A ring of 24 squares around 1/6 of a flux quantum

A · · · · ·
B C D E F G
H I ○ ○ J ·
K L ○ M N ·
O P Q R S T
U V W X · ·

A flux f = 1/6 threads the hole ○, and the lettered unit squares are field-free, with Neumann walls. Bound the lowest eigenvalue λ₁ of the continuum magnetic Laplacian.

Bounds, including those on the difference between two levels, are rounded outwards (lower ones down, upper ones up). Gaps and that difference come from the printed bounds.

For an upper bound, let ψ have constant modulus, and let its phase change only across the strips from the hole to the outside: D, E and J of length 1; HI, KL, MN and QW of length 2; MRX of length 3. They cross at right angles in M, and add like resistors, to Σ1/length = 16/3, so λ₁ ≤ (π/3)²/(24×16/3) ≤ 0.00857.

From below, split ψ into its means on the squares and a remainder, which costs at least π². That gives 1/λ₁ ≤ 1/a + 1/π², where a is the lowest level of the squares' graph Laplacian, with the phase π/3 on PQ and VW. Less 0.00498, that matrix has these Gaussian pivots:

square | neighbours | diagonal | pivot
A | B | 0.99502 | 0.995
B | A C H | 2.99502 | 1.990
C | B D I | 2.99502 | 2.493
D | C E | 1.99502 | 1.594
E | D F | 1.99502 | 1.368
F | E G J | 2.99502 | 2.264
G | F | 0.99502 | 0.553
H | B I K | 2.99502 | 2.347
I | C H L | 2.99502 | 1.712
J | F N | 1.99502 | 1.178
K | H L O | 2.99502 | 2.386
L | I K P | 2.99502 | 1.660
M | N R | 1.99502 | 1.995
N | J M S | 2.99502 | 1.631
O | K P U | 2.99502 | 2.385
P | L O Q V | 3.99502 | 2.636
Q | P R W | 2.99502 | 2.616
R | M Q S X | 3.99502 | 2.951
S | N R T | 2.99502 | 1.793
T | S | 0.99502 | 0.437
U | O V | 1.99502 | 1.429
V | P U W | 2.99502 | 1.436
W | Q V X | 2.99502 | 1.374
X | R W | 1.99502 | 0.00023

All 24 are positive, so a > 0.00498 and λ₁ ≥ 0.00497. On Crouzeix–Raviart triangles of diameter h:

h | edges | Liu's bound | linear Ritz | gap/Ritz | time
1 | 161 | 0.00540 | 0.00654 | 17% | 20 ms
1/2 | 610 | 0.00568 | 0.00615 | 7.6% | 30 ms
1/4 | 2372 | 0.00581 | 0.00600 | 3.2% | 60 ms
1/8 | 9352 | 0.005865 | 0.005938 | 1.2% | 0.3 s

Given Liu's bound on a higher level, Lehmann–Goerisch with quartic elements encloses two.

f | graph bound | given | λ₁ | λ₂ | strips' bound
1/10 | 0.00179 | λ₃ ≥ 0.252 | 0.002140 to 0.002141 | 0.1717 to 0.1719 | π²/3200 ≤ 0.00309
1/6 | 0.00497 | λ₃ ≥ 0.273 | 0.005901 to 0.005902 | 0.1522 to 0.1523 | π²/1152 ≤ 0.00857
1/5 | 0.00713 | λ₃ ≥ 0.284 | 0.008450 to 0.008451 | 0.1423 to 0.1424 | π²/800 ≤ 0.0124
3/10 | 0.0155 | λ₃ ≥ 0.317 | 0.01847 to 0.01848 | 0.1143 to 0.1144 | 9π²/3200 ≤ 0.0278
2/5 | 0.0257 | λ₃ ≥ 0.345 | 0.03062 to 0.03063 | 0.09101 to 0.09102 | π²/200 ≤ 0.0494
9/20 | 0.0300 | λ₃ ≥ 0.355 | 0.03579 to 0.03580 | 0.08302 to 0.08303 | 81π²/12800 ≤ 0.0625
1/2 | 0.0317 | λ₃ ≥ 0.358 | 0.03798 to 0.03799 | 0.07989 to 0.07990 | π²/128 ≤ 0.0772

At f = 1/2 they avoid crossing by 0.0419 to 0.0420, and the lower quartic state has these probabilities, in percent and uncertified:

4.4   ·   ·   ·   ·   ·
4.3 3.2 1.3 0.1 0.2 0.4
4.9 4.4   ○   ○ 1.2   ·
5.7 5.5   ○ 4.0 3.2   ·
6.3 6.2 5.8 5.0 4.4 4.5
6.7 6.5 6.1 5.7   ·   ·